Choosing moments to bound the energy of a seven-site cluster with 12 bonds in the Hubbard model

The seven sites have one orbital each, and the 12 bonds are 1–2–…–7, 1–6, 1–7, 2–6, 4–6, 4–7 and 5–7. The Hamiltonian is H = −t Σ hᵢⱼ + U Σ nᵢ↑nᵢ↓, where hᵢⱼ = Σσ (c†ᵢσ cⱼσ + h.c.) hops along a bond. Here t = 1 and U = 4, so energies are in units of t.

E₀ is the lowest energy of this finite lattice model with eight electrons. Which of 11 families of constraints raise a lower bound on it most?

Bounds are rounded outwards (lower ones down, upper ones up), and in the table of candidates, shares between 1.5% and 2% are rounded down. Unless stated otherwise, gaps and percentages come from the printed numbers.

The one-electron levels are −3.660, −1.146, −0.736, 0.626, 1.223, 1.692 and 2, so eight free electrons close a shell below a gap of 0.597, at a total of −9.83. With the interaction, the best determinant found, which breaks spin symmetry with |n↑ − n↓| up to 0.78, gives E₀ ≤ −1.3715, and a Lanczos vector of spin 0 over 1225 determinants gives E₀ ≤ −2.3499. Their difference, 0.9784, serves as the correlation energy.

A ground state makes the matrix ⟨A†B⟩ positive semidefinite for A, B in any list of operators, and has ⟨A†(Σnᵢ − 8)⟩ = 0, so the least ⟨H⟩ under these conditions is a lower bound. The first list has 1, cᵢσ, nᵢ, nᵢ↑nᵢ↓, cᵢ↑cᵢ↓, the spins Sᵢ and their adjoints. Averaging over spin rotations leaves 161 unknown moments, and the bound is −5.8217. No state has the optimal moments found. They make site 6 empty, single and double with probabilities p₀ = 0.000, p₁ = 1.000 and p₂ = 0.000, for which Cauchy–Schwarz limits √(⟨h₁₆⟩² + ⟨h₂₆⟩² + ⟨h₄₆⟩² + ⟨h₅₆⟩² + ⟨h₆₇⟩²) to √(8p₁)(√p₀ + √p₂) = 0.00, yet they have √(0.447² + 1.205² + 0.135² + 1.431² + 0.134²) = 1.93.

At site 1 the equations of motion are
  [c₁↑, H] = −c₂↑ − c₆↑ − c₇↑ + 4n₁↓c₁↑,
  [n₁↓c₁↑, H] = 4n₁↓c₁↑ − (n₁↓c₂↑ − S⁻₁c₂↓ + c†₂↓c₁↑c₁↓) − (n₁↓c₆↑ − S⁻₁c₆↓ + c†₆↓c₁↑c₁↓) − (n₁↓c₇↑ − S⁻₁c₇↓ + c†₇↓c₁↑c₁↓).
They suggest some of these 11 candidates, each taken together with adjoints, spin-rotated images and i ↔ j:
- Hubbard operators: nᵢ↓cᵢ↑ on the 7 sites
- bond hops: c†ᵢσ cⱼσ′ on the 12 bonds
- bond pairs: cᵢσ cⱼσ′ on the 12 bonds
- spin-dressed electrons: Sᶻᵢcⱼ↑ + S⁻ᵢcⱼ↓ on the 12 bonds
- charge-dressed electrons: nᵢcⱼ↑ on the 12 bonds
- electron triples: cᵢ↑cᵢ↓cⱼ↑ on the 12 bonds
- distant spin dressings: Sᶻᵢcₖ↑ + S⁻ᵢcₖ↓ on the 9 pairs i, k two bonds apart
- distant pair dressings: c†ₖ↓cᵢ↑cᵢ↓ on the 9 pairs i, k two bonds apart
- two-site density matrices: ρ ⪰ 0 on the 12 bonds
- three-site density matrices: ρ ⪰ 0 on the 20 connected triples
- stationarity conditions: ⟨[H, A†B]⟩ = 0, true of any eigenstate, for A and B of the form cᵢ↑ or nᵢ↓cᵢ↑

Each round tries every candidate left. The table gives the share of the remaining gap that it closes, and the best is kept. A row ends when its family is kept, and too large means over 3500 moments. Nothing tried in round 6 reaches 2%, so we stop there. Figures for sets whose bounds aren't printed use unrounded values.

candidate | round 1 | round 2 | round 3 | round 4 | round 5 | round 6
Hubbard operators | 74%
bond hops | 73% | 20% | 4% | 1.5% | 1% | 1.6%
bond pairs | 31% | 0% | 0% | 0% | 0% | 0.4%
spin-dressed electrons | 0% | 68%
charge-dressed electrons | 33% | 18% | 22% | 19%
electron triples | 0% | 0% | 0.3% | 0.1% | 0.4% | 0.1%
distant spin dressings | 0% | 14% | 32%
distant pair dressings | 8% | 3% | 5% | 7% | 17%
two-site density matrices | 34% | 12% | 1% | 1% | 0% | <0.1%
three-site density matrices | 64% | 44% | 21% | 13% | 7% | too large
stationarity conditions | 0% | 1% | 1% | 1% | 1% | 1.5%

round | added | moments | largest block | seconds for the kept set | E₀ ≥ | gap/correlation energy
1 | Hubbard operators | 224 | 14 | 0.04 | −3.2692 | 94%
2 | spin-dressed electrons | 660 | 38 | 0.3 | −2.6462 | 30%
3 | distant spin dressings | 1169 | 56 | 1.3 | −2.5516 | 21%
4 | charge-dressed electrons | 1927 | 80 | 4.4 | −2.5136 | 17%
5 | distant pair dressings | 2774 | 98 | 12 | −2.4856 | 14%

The spin-dressed electrons work together with the Hubbard operators: they raise the bound by under 0.001 in round 1, but by 0.6230 in round 2. Once the Hubbard operators are in, the gain from bond hops falls from 2.541 to 0.184. Leaving one family out of the final set multiplies its gap by 8.6 (Hubbard operators), 4.5 (spin-dressed electrons), 1.49 (distant spin dressings), 1.39 (charge-dressed electrons) and 1.21 (distant pair dressings).

Here are some uncertified moments of the optima found, beside the trial state's. Spin correlations are left out where the energy needn't fix them yet.

moment | round 1 | round 2 | round 5 | trial state
⟨n₁⟩ | 1.112 | 1.164 | 1.171 | 1.183
⟨n₂⟩ | 1.199 | 1.164 | 1.171 | 1.179
⟨n₃⟩ | 1.213 | 1.184 | 1.183 | 1.183
⟨n₄⟩ | 1.135 | 1.127 | 1.125 | 1.128
⟨n₅⟩ | 1.119 | 1.138 | 1.127 | 1.121
⟨n₆⟩ | 1.103 | 1.089 | 1.081 | 1.064
⟨n₇⟩ | 1.120 | 1.135 | 1.141 | 1.141
⟨n₁↑n₁↓⟩ | 0.164 | 0.222 | 0.231 | 0.246
⟨n₂↑n₂↓⟩ | 0.252 | 0.232 | 0.241 | 0.255
⟨n₃↑n₃↓⟩ | 0.256 | 0.238 | 0.241 | 0.245
⟨n₄↑n₄↓⟩ | 0.196 | 0.205 | 0.208 | 0.216
⟨n₅↑n₅↓⟩ | 0.147 | 0.177 | 0.176 | 0.177
⟨n₆↑n₆↓⟩ | 0.143 | 0.169 | 0.166 | 0.163
⟨n₇↑n₇↓⟩ | 0.161 | 0.197 | 0.205 | 0.214
⟨h₁₂⟩ | 0.846 | 0.732 | 0.733 | 0.716
⟨h₁₆⟩ | 0.624 | 0.504 | 0.498 | 0.456
⟨h₁₇⟩ | 0.874 | 1.042 | 1.044 | 1.108
⟨h₂₃⟩ | 1.054 | 0.980 | 0.946 | 0.921
⟨h₂₆⟩ | 0.718 | 0.860 | 0.864 | 0.916
⟨h₃₄⟩ | 1.088 | 1.155 | 1.172 | 1.219
⟨h₄₅⟩ | 0.687 | 0.556 | 0.577 | 0.549
⟨S₁·S₂⟩ | – | −0.094 | −0.081 | −0.064
⟨S₁·S₆⟩ | – | −0.017 | −0.010 | 0.012
⟨S₁·S₇⟩ | – | −0.292 | −0.283 | −0.295
⟨S₂·S₃⟩ | – | −0.240 | −0.197 | −0.173
⟨S₂·S₆⟩ | – | −0.218 | −0.210 | −0.218
⟨S₃·S₄⟩ | – | −0.327 | −0.322 | −0.332

With the multipliers checked in interval arithmetic, the families kept give −2.4856 ≤ E₀ ≤ −2.3499. For other values of U, here is the bracket with the first list and Hubbard operators, and the share of it that one more family closes.

U | −8 | −2 | 1 | 2 | 8 | 16
E₀ ≤ | −35.152 | −15.013 | −7.635 | −5.683 | 3.002 | 11.888
E₀ ≥ | −36.152 | −15.406 | −7.784 | −6.114 | 1.552 | 10.128
bond hops | 13% | 18% | 27% | 26% | 14% | 10%
bond pairs | 0% | 0% | 0% | 0% | 0% | 0%
spin-dressed electrons | 17% | 37% | 72% | 71% | 65% | 65%
charge-dressed electrons | 62% | 47% | 31% | 23% | 21% | 34%
electron triples | 0% | 0% | 0% | 0% | 3% | 11%
distant spin dressings | 2% | 9% | 23% | 18% | 13% | 12%
distant pair dressings | 3% | 7% | 7% | 4% | 2% | 1%
two-site density matrices | 11% | 0.1% | 0% | 2% | 26% | 46%
three-site density matrices | 57% | 38% | 26% | 37% | 51% | 61%
stationarity conditions | 0.5% | 1% | 0.5% | 1% | 1% | 1%